Two-dimensional He in a cavity of radius 6, odd under reflection: a lower bound from the local energy, built term by term

Electrons 1 and 2 move in the xy plane around a fixed nucleus of charge 2. Their distances from it are a and b, and from each other u, and ∇ acts on the coordinates of both. A hard wall confines them to a ≤ 6 and b ≤ 6. E is the lowest level with orbital angular momentum 0 whose spatial wave function is odd under y → −y. In atomic units
  H = −∇²/2 + V, with V = −2/a − 2/b + 1/u.
A large variational calculation gives E ≈ −1.26889 (computed). The task is to prove a lower bound without a basis set.

Use Hylleraas's coordinates s = a + b, t = a − b and u. Let p = ab, and let c = (a² + b² − u²)/(2ab) be the cosine of the angle at the nucleus. So V = 1/u − 2s/p, and the configurations are |t| ≤ u ≤ s, with a ≤ 6 and b ≤ 6. The Cartesian coordinates x₁, y₁, x₂, y₂ are measured from the nucleus. The lowest state is unique and has no nodes beyond those that its symmetry forces, so it is χ times a function of s, t and u that is even in t, where χ = x₁y₂ − y₁x₂. As ∇²χ = 0, ∇²(χf) = χΔf, where Δf = ∇²f + 2∇χ·∇f/χ. Then
  |∇s|² = 2, |∇t|² = 2, |∇u|² = 2, ∇s·∇t = 0, ∇s·∇u = s(1 − c)/u, ∇t·∇u = t(1 + c)/u, Δs = 3s/p, Δt = −3t/p, Δu = 6/u.

The local energy of φ = χ exp(−S) is
  W = Hφ/φ = V + ΔS/2 − |∇S|²/2.
For any state ψ of this form, integration by parts gives ⟨ψ|H − W|ψ⟩ = ∫|∇ψ − ψ∇φ/φ|²/2 ≥ 0, so E ≥ inf W (Barta's inequality). Here S must be finite inside the region. It may have cusps, but no kink across a surface, which would add a delta function to W. W is concave in the coefficients of S, so optimizing them is a convex problem with one constraint for each configuration, and only a few constraints are active. Adding a multiple of f to S changes W at the rate Δf/2 − ∇S·∇f. It can raise the best bound by at most its coefficient times the sum of these rates, weighted by the active constraints' Lagrange multipliers. Limits are for ε → 0⁺. Where W diverges, the constraint is that its leading coefficient is not negative, and the rates are those of that coefficient. The rates use the printed coefficients. Multipliers and optimized values are only computed. The multipliers add up to 1, apart from those where W diverges, and negligible ones are left out. “Proved” means that W ≥ the bound, with its denominators cleared, was verified rigorously for all configurations by Bernstein subdivision. Proved bounds are rounded down, and the gaps and their percentages come from the bounds and E as printed.

Start with S = αs + βu + γ(ln(36 − a²) + ln(36 − b²)), for which
  W = (3β + 1)/u − β² + (3α − 4)s/(2p) − 4γ/(36 − a²) − 2γa²/(36 − a²)² − 4γ/(36 − b²) − 2γb²/(36 − b²)² − (α − γa/(36 − a²) − γb/(36 − b²))² − (γb/(36 − b²) − γa/(36 − a²))² − βs(1 − c)(α − γa/(36 − a²) − γb/(36 − b²))/u − βt(1 + c)(γb/(36 − b²) − γa/(36 − a²))/u.
With γ = −0.007, β = −0.04 and α = 1.34, E ≥ −1.61 is proved, which leaves a gap of 0.34 to the computed E.
At the optimum, the active constraints are:
  (1) s = 6.01, t = 5.05, u = 5.05 (in line on the same side of the nucleus): multiplier 0.74
  (2) s = 10.73, t = 0, u = 9 (114° apart as seen from the nucleus): multiplier 0.26
Constraint (2) lies on t = 0, where
  W = −β²(s² − u²)/s² + 2(3α − 4)/s + (3β + 1)/u − 32γ/(144 − s²) − 16γs²/(144 − s²)² − (α + βu/s − 4γs/(144 − s²))².

Each new term comes from a scan of simple ones, with constants sized from the variational wave function. Every candidate in turn is added, with all the coefficients roughly optimized, and one is picked by how much of the gap it closes, with a penalty for a long Δf. The other candidates shown are sampled afterwards, favouring those that gain, but leaving out any that beat it or nearly tie. Pairs of the candidates shown are tried too, though some may be skipped. A pair is kept only if it looks clearly better than those tried that include the term picked and have no tiny coefficient. The search also tries dropping a term that it added earlier, or changing any constant in it. These tries are reported only when they are adopted.

Round 1. About 100 candidates are tried for a term δf, including these:
  f = a³ + b³, Δf = 15s.
  f = t²/u, Δf = −2t²(3 + 2c)/u³ + 4/u − 6t²/(up).
  f = t²/(1 + u), Δf = 4/(1 + u) − 6t²/(p(1 + u)) − 2t²(5 + 2c)/(u(1 + u)²) + 4t²/(1 + u)³.
  f = t⁴/(10 + s)³, Δf = 24t²/(10 + s)³ − 12t⁴/(p(10 + s)³) − 9st⁴/(p(10 + s)⁴) + 24t⁴/(10 + s)⁵.
  f = t²/(s + u), Δf = 4/(s + u) − 6t²/(p(s + u)) − 2t²(5 + 2c)/(u(s + u)²) − 3st²/(p(s + u)²) + 4st²(1 − c)/(u(s + u)³) + 8t²/(s + u)³.
  f = t²/s, Δf = 4/s + 4t²/s³ − 9t²/(sp).
With all the coefficients optimized again:
  f | rates at (1), (2) | weighted sum | best δ | bound
  a³ + b³ | −76, −150 | −95 | −0.0099 | −1.41
  t²/u | −6.2, 0.22 | −4.5 | −0.066 | −1.39
  t²/(1 + u) | −5.1, 0.2 | −3.7 | −0.052 | −1.54
  t⁴/(10 + s)³ | −0.29, 0 | −0.21 | −0.40 | −1.58
  t²/(s + u) | −2.7, 0.10 | −2.0 | −0.14 | −1.40
  t²/s | −4.6, 0.19 | −3.4 | −0.078 | −1.42
Keep t²/u, so that S = αs + βu + γ(ln(36 − a²) + ln(36 − b²)) + δt²/u.
With δ = −0.07, γ = −0.01, β = −0.08 and α = 1.23, E ≥ −1.392 is proved, which leaves a gap of 0.12.
At the optimum, the active constraints are:
  (1) s = 6.65, t = 4.03, u = 5.24 (79° apart as seen from the nucleus): multiplier 1
  (2) s = ε, t = 0, u = ε (both at the nucleus, in line on opposite sides of the nucleus): εW → 6α + 3β + 2δ − 7, multiplier 0.17

Round 2. About 100 candidates are tried for a term ηf, including these:
  f = t⁴/(3 + s)⁴, Δf = 24t²/(3 + s)⁴ − 12t⁴/(p(3 + s)⁴) − 12st⁴/(p(3 + s)⁵) + 40t⁴/(3 + s)⁶.
  f = st²/(20 + s² + t²), Δf = 4s/(20 + s² + t²) − 3st²/(p(20 + s² + t²)) − 32st²/(20 + s² + t²)² − 6s³t²/(p(20 + s² + t²)²) + 6st⁴/(p(20 + s² + t²)²) + 16s³t²/(20 + s² + t²)³ + 16st⁴/(20 + s² + t²)³.
  f = st²/(50 + s² + t²), Δf = 4s/(50 + s² + t²) − 3st²/(p(50 + s² + t²)) − 32st²/(50 + s² + t²)² − 6s³t²/(p(50 + s² + t²)²) + 6st⁴/(p(50 + s² + t²)²) + 16s³t²/(50 + s² + t²)³ + 16st⁴/(50 + s² + t²)³.
  f = a³ + b³.
With all the coefficients optimized again:
  f | rates at (1), (2) | weighted sum | best η | bound
  t⁴/(3 + s)⁴ | 0.023, 0 | 0.023 | 0.17 | −1.387
  st²/(20 + s² + t²) | −0.31, 0 | −0.31 | −0.068 | −1.375
  st²/(50 + s² + t²) | −0.27, 0 | −0.27 | −0.097 | −1.372
  a³ + b³ | −51, 0 | −51 | −0.0035 | −1.329
Keep a³ + b³, so that S = αs + βu + γ(ln(36 − a²) + ln(36 − b²)) + δt²/u + η(a³ + b³).
With η = −0.003, δ = −0.06, γ = 0, β = −0.1 and α = 1.24, E ≥ −1.332 is proved, which leaves a gap of 0.063.
At the optimum, the active constraints are:
  (1) s = 3.96, t = 1.89, u = 3 (84° apart as seen from the nucleus): multiplier 1
  (2) s = ε, t = 0, u = ε (both at the nucleus, in line on opposite sides of the nucleus): εW → 6α + 3β + 2δ − 7, multiplier 0.054
  (3) s = 6, t = 6 − ε, u = 6 (electron 2 at the nucleus, electron 1 at the wall, in line on opposite sides of the nucleus): ε²W → −2γ² − 2γ, multiplier 0.0019

Round 3. About 100 candidates are tried for a term ζf, including these:
  f = u³, Δf = 30u.
  f = ln(5 + s²), Δf = 4/(5 + s²) + 6s²/(p(5 + s²)) − 8s²/(5 + s²)².
  f = ln(1 + s), Δf = 3s/(p(1 + s)) − 2/(1 + s)².
  f = ln(20 + s²), Δf = 4/(20 + s²) + 6s²/(p(20 + s²)) − 8s²/(20 + s²)².
One more from the sample is left out, because its weighted sum of rates is unreliable.
With all the coefficients optimized again:
  f | rates at (1), (2), (3) | weighted sum | best ζ | bound
  u³ | 13, 0, 0 | 13 | 0.00088 | −1.318
  ln(5 + s²) | −0.18, 0, 0 | −0.18 | −0.12 | −1.320
  ln(1 + s) | −0.11, 6, 0 | 0.21 | 0.24 | −1.315
  ln(20 + s²) | −0.069, 0, 0 | −0.069 | −0.43 | −1.310
Keep ln(20 + s²), so that S = αs + βu + γ(ln(36 − a²) + ln(36 − b²)) + δt²/u + η(a³ + b³) + ζ ln(20 + s²).
With ζ = −0.4, η = −0.006, δ = −0.08, γ = −0.86, β = −0.13 and α = 1.269, E ≥ −1.313 is proved, which leaves a gap of 0.044.
At the optimum, the active constraints are:
  (1) s = 3.6, t = 1.65, u = 2.67 (82° apart as seen from the nucleus): multiplier 0.9
  (2) s = 1.3, t = 0, u = 1.3 (in line on opposite sides of the nucleus): multiplier 0.09
  (3) s = 10.7, t = 0, u = 3 (33° apart as seen from the nucleus): multiplier 0.01
Constraint (2) lies on s = u, t = 0, where
  W = (6α + 3β + 2δ − 7)/u + 15ηu/2 − 32γ/(144 − u²) − 16γu²/(144 − u²)² + 14ζ/(20 + u²) − 4ζu²/(20 + u²)² − (α + β + 0.75ηu² − 4γu/(144 − u²) + 2ζu/(20 + u²))².

Round 4. About 100 candidates are tried for a term κf, including these:
  f = u²/(10 + u), Δf = 16/(10 + u) − 14u/(10 + u)² + 4u²/(10 + u)³.
  f = u³/(10 + s)², Δf = 30u/(10 + s)² − 12su(1 − c)/(10 + s)³ − 6su³/(p(10 + s)³) + 12u³/(10 + s)⁴.
  f = u/(10 + s), Δf = 6/(u(10 + s)) − 2s(1 − c)/(u(10 + s)²) − 3su/(p(10 + s)²) + 4u/(10 + s)³.
  f = u², Δf = 16.
  f = u³/(3 + s)², Δf = 30u/(3 + s)² − 12su(1 − c)/(3 + s)³ − 6su³/(p(3 + s)³) + 12u³/(3 + s)⁴.
  f = t²/(10 + u)², Δf = 4/(10 + u)² − 6t²/(p(10 + u)²) − 4t²(5 + 2c)/(u(10 + u)³) + 12t²/(10 + u)⁴.
With all the coefficients optimized again:
  f | rates at (1), (2), (3) | weighted sum | best κ | bound
  u²/(10 + u) | 0.093, 0.16, 0.16 | 0.10 | 0.23 | −1.293
  u³/(10 + s)² | 0.071, 0.044, 0.070 | 0.069 | 0.21 | −1.299
  u/(10 + s) | −0.0024, −0.031, 0.030 | −0.0047 | −2.4 | −1.305
  u² | 1.9, 2.2, 3.0 | 1.9 | 0.0099 | −1.297
  u³/(3 + s)² | 0.27, 0.095, 0.18 | 0.25 | 0.048 | −1.303
  t²/(10 + u)² | −0.0035, 0.016, 0.012 | −0.0016 | −2.8 | −1.307
Keep u²/(10 + u), so that S = αs + βu + γ(ln(36 − a²) + ln(36 − b²)) + δt²/u + η(a³ + b³) + ζ ln(20 + s²) + κu²/(10 + u).
With κ = 0.23, ζ = −0.54, η = −0.007, δ = −0.076, γ = −0.93, β = −0.217 and α = 1.303, E ≥ −1.294 is proved, which leaves a gap of 0.025.
At the optimum, the active constraints are:
  (1) s = 3.76, t = 1.82, u = 2.92 (88° apart as seen from the nucleus): multiplier 0.748
  (2) s = 2.11, t = 0, u = 1.17 (67° apart as seen from the nucleus): multiplier 0.18
  (3) s = 6.3, t = 0, u = 6.3 (in line on opposite sides of the nucleus): multiplier 0.07
  (4) s = 11, t = 0, u = 11 (in line on opposite sides of the nucleus): multiplier 0.002
  (5) s = 4 + ε, t = 4, u = 4 (electron 2 at the nucleus, in line on the same side of the nucleus): εW → 3α − 6δ + 2ζ/3 − 4, multiplier 0.037
  (6) s = ε, t = 0, u = ε (both at the nucleus, in line on opposite sides of the nucleus): εW → 6α + 3β + 2δ − 7, multiplier 0.0099

Round 5. About 90 candidates are tried for a term νf, including these:
  f = t²/(5 + s + u), Δf = 4/(5 + s + u) − 6t²/(p(5 + s + u)) − 2t²(5 + 2c)/(u(5 + s + u)²) − 3st²/(p(5 + s + u)²) + 4st²(1 − c)/(u(5 + s + u)³) + 8t²/(5 + s + u)³.
  f = t⁴/(3 + s)³, Δf = 24t²/(3 + s)³ − 12t⁴/(p(3 + s)³) − 9st⁴/(p(3 + s)⁴) + 24t⁴/(3 + s)⁵.
  f = t⁴/(10 + s)³.
  f = t²/(1 + u).
  f = 1/(5 + s + u), Δf = −6/(u(5 + s + u)²) − 3s/(p(5 + s + u)²) + 8/(5 + s + u)³ + 4s(1 − c)/(u(5 + s + u)³).
With all the coefficients optimized again:
  f | rates at (1), (2), (3), (4), (5), (6) | weighted sum | best ν | bound
  t²/(5 + s + u) | −0.055, 0.24, 0.11, 0.074, −2.1, 0 | −0.068 | −0.080 | −1.2908
  t⁴/(3 + s)³ | 0.083, 0, 0, 0, −3.2, 0 | −0.056 | no gain (meaning under about 1% of what is left to gain)
  t⁴/(10 + s)³ | 0.0088, 0, 0, 0, −0.34, 0 | −0.0060 | no gain
  t²/(1 + u) | −0.18, 0.92, 0.27, 0.17, −4.8, 0 | −0.13 | −0.078 | −1.2871
  1/(5 + s + u) | 0.0073, −0.019, 0.011, 0.012, −0.018, −0.36 | −0.0014 | −1.2 | −1.2918
Keep t²/(1 + u), so that S = αs + βu + γ(ln(36 − a²) + ln(36 − b²)) + δt²/u + η(a³ + b³) + ζ ln(20 + s²) + κu²/(10 + u) + νt²/(1 + u).
With ν = −0.08, κ = 0.23, ζ = −0.5, η = −0.007, δ = −0.025, γ = −0.94, β = −0.217 and α = 1.284, E ≥ −1.2876 is proved, which leaves a gap of 0.019.
At the optimum, the active constraints are:
  (1) s = 3.01, t = 1.24, u = 2.17 (81° apart as seen from the nucleus): multiplier 0.86
  (2) s = 6.5, t = 0, u = 6.5 (in line on opposite sides of the nucleus): multiplier 0.13
  (3) s = 10.4, t = 0, u = 10.4 (in line on opposite sides of the nucleus): multiplier 0.01
  (4) s = ε, t = 0, u = ε (both at the nucleus, in line on opposite sides of the nucleus): εW → 6α + 3β + 2δ − 7, multiplier 0.014
  (5) s = ε + ε², t = ε, u = ε (both at the nucleus, in line on the same side of the nucleus): ε²W → 3α − 6δ − 4, multiplier 0.0061

Round 6. Try other constants in the term u²/(10 + u), written as u²/(k + u):
  k = 2: −1.2901
  k = 5: −1.2838
  k = 30: −1.2912
  k = 50: −1.2924
Keep k = 5, so that S = αs + βu + γ(ln(36 − a²) + ln(36 − b²)) + δt²/u + η(a³ + b³) + ζ ln(20 + s²) + κu²/(5 + u) + νt²/(1 + u).
With ν = −0.093, κ = 0.23, ζ = −0.6, η = −0.007, δ = −0.015, γ = −0.95, β = −0.262 and α = 1.304, E ≥ −1.2846 is proved, which leaves a gap of 0.016.
At the optimum, the active constraints are:
  (1) s = 3.1, t = 1.36, u = 2.27 (81° apart as seen from the nucleus): multiplier 0.762
  (2) s = 6.2, t = 0, u = 6.2 (in line on opposite sides of the nucleus): multiplier 0.16
  (3) s = 1.9, t = 0, u = 1.1 (71° apart as seen from the nucleus): multiplier 0.07
  (4) s = 10.5, t = 0, u = 7.6 (93° apart as seen from the nucleus): multiplier 0.008
  (5) s = ε + ε², t = ε, u = ε (both at the nucleus, in line on the same side of the nucleus): ε²W → 3α − 6δ − 4, multiplier 0.0094
  (6) s = ε, t = 0, u = ε (both at the nucleus, in line on opposite sides of the nucleus): εW → 6α + 3β + 2δ − 7, multiplier 0.0094

Round 7. About 60 candidates are tried for a term τf, including these:
  f = s³, Δf = 12s + 9s³/p.
  f = t⁴, Δf = 24t² − 12t⁴/p.
  f = u/(3 + s)², Δf = 6/(u(3 + s)²) − 4s(1 − c)/(u(3 + s)³) − 6su/(p(3 + s)³) + 12u/(3 + s)⁴.
  f = u².
  f = t²u/s², Δf = 2t²(3 + 4c)/(s²u) + 4u/s² + 12t²u/s⁴ − 12t²u/(s²p).
  f = t²/s.
  f = u³/s², Δf = 6u(3 + 2c)/s² + 12u³/s⁴ − 6u³/(s²p).
With all the coefficients optimized again:
  f | rates at (1), (2), (3), (4), (5), (6) | weighted sum | best τ | bound
  s³ | 22, −110, 21, −910, 0, 0 | −6.6 | −0.00014 | −1.2834
  t⁴ | 14, 0, 0, 0, 0, 0 | 11 | 0.000038 | −1.2834
  u/(3 + s)² | 0.0032, −0.00043, 0.044, 0.0070, 0, 0.33 | 0.0086 | 0.78 | −1.2792
  u² | 3.0, −20, 5.7, −30, 0, 0 | −0.76 | −0.0023 | −1.2830
  t²u/s² | 0.30, 0.32, 0.61, 0.14, −12, 2 | 0.23 | 0.0032 | −1.2834
  t²/s | 0.063, 0.32, 1.1, 0.19, −9, 2 | 0.11 | 0.0033 | −1.2836
  u³/s² | 1.2, −2.7, 2.5, −0.85, −6, −3 | 0.57 | 0.0041 | −1.2818
Keep u/(3 + s)², so that S = αs + βu + γ(ln(36 − a²) + ln(36 − b²)) + δt²/u + η(a³ + b³) + ζ ln(20 + s²) + κu²/(5 + u) + νt²/(1 + u) + τu/(3 + s)².
With τ = 0.8, ν = −0.096, κ = 0.277, ζ = −0.56, η = −0.007, δ = −0.012, γ = −0.94, β = −0.3112 and α = 1.31, E ≥ −1.2796 is proved, which leaves a gap of 0.011.

In all, S = 1.31s − 0.3112u − 0.94(ln(36 − a²) + ln(36 − b²)) − 0.012t²/u − 0.007(a³ + b³) − 0.56 ln(20 + s²) + 0.277u²/(5 + u) − 0.096t²/(1 + u) + 0.8u/(3 + s)²
gives E ≥ −1.2796. The gap is 3.1% of the first one. Optimized, all the terms give −1.2792, and leaving out one that was added earlier would give:
  without t²/u: −1.2806
  without a³ + b³: −1.316
  without ln(20 + s²): −1.309
  without u²/(5 + u): −1.306
  without t²/(1 + u): −1.292